A Delsarte–Yudin test of a cyclic code of length 11 and dimension 5 over GF(3) as a ground state of 1/r⁴ on S²¹

N = 243 classical particles lie on the unit sphere in ℝ²², and r is the chord between two. The energy E sums 1/r⁴ over all 29403 pairs, and E₀ is its minimum. The candidate is the sequences of length 11 over GF(3) that obey the linear recurrence with characteristic polynomial z⁵ + z⁴ + 2z³ + z² + 2, with each symbol replaced by a vertex of an equilateral triangle centred at 0 and the whole vector normalized.

Bounds are rounded outwards (lower ones down, upper ones up). Unlike other decimals, differences from a bound (also as percentages) use its printed value.

Words that differ in w places have the inner product 1 − (3/22)w. The code is linear, and listing it gives each word's partners as 132 at w = 6, 110 at w = 9.

With t = x·y = 1 − r²/2, a pair has f(t) = 1/(2 − 2t)². The zonal polynomials of S²¹ are P₁ = t, P₂ = (22t² − 1)/21, P₃ = (8t³ − t)/7, P₄ = (208t⁴ − 48t² + 1)/161, … Decimals are calculated from unrounded values, and then rounded.
t | partners n | f | P₂ | P₃ | P₄
−5/22 | 110 | 121/729 | 1/154 | 355/18634 | −0.0057416
2/11 | 132 | 121/324 | −1/77 | −178/9317 | −5263/2357201
So E/N = ½ Σ n f = 49247/1458. The candidate's structure factors S_k = 1 + Σ n P_k are S₁ = 0, S₂ = 0, S₃ = 486/847, S₄ = 15795/214291, so it's a 2-design. Any configuration's S_k are sums of squares, and for h = Σ c_k P_k,
2E/N = 243c₀ − h(1) + Σ n (f − h) + Σ_(k≥1) c_k S_k.
A bound needs h ≤ f and c₁, c₂, … ≥ 0.

Interpolating f at its own −5/22, −5/22, 2/11, 2/11 gives Newton coefficients 121/729, 5324/19683, 102487/177147, 1.01015, and h = 0.286672 + 0.628424 P₁ + (288827/354294) P₂ + 0.883884 P₃. It proves E₀/N ≥ 33.523, and misses the candidate by (c₃S₃)/2 ≈ 0.254.

In an ideal 3-design, the 242 partners would have Σt = −1, Σt² = 221/22, Σt³ = −1. Gauss quadrature puts them at the roots of 4840t² + 462t − 199, that is at −0.256, 0.1606, with weights 95.68, 146.32. Let h touch f nearby. The divided differences of f at −1/4, −1/4, 1/6, 1/6 are
order 0: 4/25, 4/25, 9/25, 9/25
order 1: 32/125, 12/25, 108/125
order 2: 336/625, 576/625
order 3: 576/625
Newton's products expand as
t + 1/4 = 1/4 + P₁
(t + 1/4)² = 19/176 + (1/2) P₁ + (21/22) P₂
(t + 1/4)²(t − 1/6) = 5/1056 + (5/48) P₁ + (7/22) P₂ + (7/8) P₃
So h = 179/625 + (388/625) P₁ + (504/625) P₂ + (504/625) P₃. The slack f − h = (144/625)(t + 1/4)²(t − 1/6)²(5 − 4t)/(1 − t)² is nonnegative on [−1, 1). Hence E₀/N ≥ (243c₀ − h(1))/2 = (243 × 179/625 − 63/25)/2, and
33.537 ≤ E₀/N ≤ 33.778.

These bounds differ by 0.241, which is 13% of the 1.81 saved over random positions. Of the slack, 1.7% comes from t = −5/22, 1.7% from t = 2/11 and 96.6% from S₃.

Lower degrees give 30.0 (degree 1, contacts at −0.004) and 31.6 (degree 2, contacts at −1, 0.038).